Band bottom of a face-centred cubic array of quantum dots with space group Fd3̄m

A particle in the infinite continuum has H = −∇²/(4π²) + V. The cell is spanned by perpendicular vectors of length 1, with extra translations (0, 1/2, 1/2), (1/2, 0, 1/2) and (1/2, 1/2, 0). With centres in fractional coordinates, V = −6 in balls of radius 0.15 centred at (1/8, 1/8, 1/8) and (3/8, 3/8, 7/8); and V = 0 elsewhere. Bound its least energy E₀.

Bounds are rounded outwards (lower ones down, upper ones up), and each term in a sum's upper bound is rounded up. Percentage widths come from the printed numbers.

The balls fill f = 8×(4π/3)×0.15³ ≈ 0.1131 of the cell. So ⟨V⟩ ≈ −0.6786, its variance is σ² ≈ 3.611, and −6 ≤ E₀ ≤ −0.67. Wave vectors are listed in the reciprocal basis, so exp(2πi G·r) is periodic for integers G = (h, j, l) that are all even or all odd, and |G|² = h² + j² + l². The ground state is periodic, and every wave but the constant has kinetic energy t = |G|² ≥ 3. Temple's bound fails, since 3 − 6 doesn't exceed ⟨V⟩. Capping all those t at 3 lowers H to 3 + V minus 3 times the projector on the constant. So E is a lower bound if 3 + V − E is positive, with harmonic mean at least 3. At E = −3.58 that mean is 1/(0.1131/0.58 + 0.8869/6.58) ≈ 3.032.

The Fourier coefficients are V(G) = V f F S, where F = 3(sin x − x cos x)/x³ at x = 2π|G| × radius, and S is the mean of exp(−2πi G·r) over the centres. Let w sum |V(G)|² over a set of equivalent G, so that by Parseval the w total σ². Among the first shells, it vanishes for (2, 0, 0), (2, 2, 2) and (4, 2, 0). Off the constant, H ≥ t − 6, so by the Schur complement any E below −3 with Σ w/(t − 6 − E) ≤ ⟨V⟩ − E is a lower bound. Try E = −3.44, with F and w calculated from unrounded values:

G | count | t | x | F | S | w | w/(t − 2.56) ≤
(1, 1, 1) | 8 | 3 | 1.63 | 0.758 | −0.707 | 1.0574 | 2.404
(2, 2, 0) | 12 | 8 | 2.67 | 0.448 | −1 | 1.108 | 0.204
(3, 1, 1) | 24 | 11 | 3.13 | 0.309 | −0.707 | 0.5260 | 0.063
(4, 0, 0) | 6 | 16 | 3.77 | 0.138 | −1 | 0.0525 | 0.004
(3, 3, 1) | 24 | 19 | 4.11 | 0.065 | 0.707 | 0.0236 | 0.002

The remaining 0.844, or 23% of σ², has t ≥ 24 and adds at most 0.040. The total, 2.717, is under ⟨V⟩ − E ≥ 2.761, so E₀ ≥ −3.44, which beats −3.58.

In real space, cut out a ball of radius 0.216 around each dot, with a free (Neumann) wall, which can only lower the energy. These don't overlap, and H ≥ 0 between them. At E = −2.64 the radial solution sin(qr)/r has q ≈ 11.52, no node, and u′/u ≈ −8.49 at r = 0.15. The outer solution, with decay rate 10.21 and no slope at the wall, has the lower value −8.53 there. Joined, they make a positive u with Hu ≥ Eu, so E₀ ≥ −2.64, which is better than −3.44.

Now keep all waves below t = Λ, and write [g] for a function's matrix in them. Schur's bound subtracts ([V²] − [V]²)/(Λ − 6 − E) from [V]. Capping the kinetic energy at Λ replaces [V] by [1/(Λ + V − E)]⁻¹ − Λ + E, since a positive g is at least [1/g]⁻¹. Either way, E is a lower bound if t plus that matrix has no eigenvalue below E.

waves | Λ | Ritz (upper) | Schur | capped | width/(⟨V⟩ − E₀) | time
1 | 3 | −0.67 | −4.07 | −3.58 | 275% | 3 ms
15 | 8 | −1.09 | −2.56 | −2.11 | 96% | 4 ms
59 | 16 | −1.67 | −1.92 | −1.85 | 17% | 7 ms
169 | 32 | −1.718 | −1.786 | −1.779 | 5.8% | 27 ms
411 | 56 | −1.731 | −1.758 | −1.757 | 2.5% | 0.2 s
965 | 99 | −1.736 | −1.748 | −1.747 | 1.0% | 2.1 s

So −1.747 ≤ E₀ ≤ −1.736. The table's percentages take ⟨V⟩ − E₀ as 1.0574. From 169 waves on, the width falls about as Λ^−1.5. The Ritz state has kinetic energy 1.5, and 53% of its weight in the balls, which fill 11%.

Second-order perturbation theory has Σw/t ≈ 0.352 + 0.139 + 0.048 + 0.003 + 0.001, plus at most 0.036. Its energy, in [−1.26, −1.22], is provably too high.

At other strengths:

V scaled by | ⟨V⟩ | capped, one wave | E₀ from 411 waves
−1 | 0.68 | 0.23 | [0.361, 0.366]
0.25 | −0.17 | −0.29 | [−0.212, −0.210]
1 | −0.68 | −3.58 | [−1.757, −1.731]
4 | −2.71 | −21.39 | [−16.82, −16.56]